Local energies of the spin-1 Ising chain with single-ion anisotropy and a field along x

Each site n ∈ ℤ has a spin Sₙ of length 1 (ħ = 1), and

H = Σₙ [−SᶻₙSᶻₙ₊₁ + (Sᶻₙ)² − 2 Sˣₙ].

Bound the ground-state energy per site, e, by Barta's inequality with Jastrow functions.

Bounds are rounded outwards (lower ones down, upper ones and ⟨H⟩ up), but values after ≈ are rounded to the nearest. Gaps come from the printed bounds.

No off-diagonal element in the z basis is positive. The ground state is then nonnegative, so for any ψ > 0, e is an average of the local energy Hψ/ψ per site over configurations, and at least its minimum. For spins of length s and z component m, put ψ = φ Π √binomial(2s, s + m). A step from m to m ± 1 then contributes s ∓ m in place of a square root. In patterns, +, 0 and − are m = 1, 0 and −1.

For φ = 1 the local energy is −2 on the repeated pattern +, −1.5 on +0, 0 on +−, −5/3 on ++0 and −1.75 on +++0, and a search of all patterns finds nothing lower than −2.

For φ = Πₙ u^((Sᶻₙ)²) v^(SᶻₙSᶻₙ₊₁), lowering Sᶻₙ multiplies φ by u^(−2Sᶻₙ + 1) v^(−Sᶻₙ₋₁ − Sᶻₙ₊₁) (with the values before the move).

pattern | local energy | at u = 9/11, v = 11/9
+ | −2u⁻¹v⁻² | −1.6364
0 | −2u | −1.6364
+0 | 0.5 − u⁻¹ − 0.5(uv⁻² + uv²) | −1.6072
+− | 2 − 2u⁻¹v² | −1.6516

Each piece of the local energy depends on at most three consecutive spins, so a configuration is a path through overlapping words, and the lowest is a cycle. The table shows a few, including the lowest from a search of them all, the pattern +−, so e ≥ −1204/729 ≈ −1.6516.

A matrix-product state of bond dimension 16 gives e ≤ −1.59202. Each row below optimizes one factor for every product of z components of its type and of even degree. The factors printed above were simplified, so a row of the same type can do better. A gap is the distance to −1.59202 as a fraction of that bound's depth below the infinite-temperature energy of 2/3.

products | factors | e ≥ | gap | some lowest patterns | ⟨H⟩ in ψ | time
one site | 1 | −2 | 18% | +, 0 | −1.49999 | 0.01 s
pairs, distance ≤ 1 | 2 | −1.639 | 2.1% | +, 0, +− | −1.59119 | 0.01 s
pairs, distance ≤ 2 | 3 | −1.608 | 0.71% | +, 0, ++− | −1.59190 | 0.01 s
pairs, distance ≤ 3 | 4 | −1.604 | 0.53% | +, 0, +++− | −1.59197 | 0.04 s
pairs, distance ≤ 4 | 5 | −1.603 | 0.49% | +, 0, − | not computed | 0.2 s
degree ≤ 4, distance ≤ 2 | 8 | −1.5971 | 0.22% | +, 0, − | −1.59200 | 0.04 s
degree ≤ 4, distance ≤ 3 | 17 | −1.5931 | 0.048% | +, 0, − | −1.59202 | 0.2 s

So local energies and that state give −1.5931 ≤ e ≤ −1.59202. The lower bound comes from the optimized factors of the row “degree ≤ 4, distance ≤ 3”, by a separate certificate that is not printed. For comparison, locally translation-invariant density matrices on four spins give e ≥ −1.5931 (0.1 s).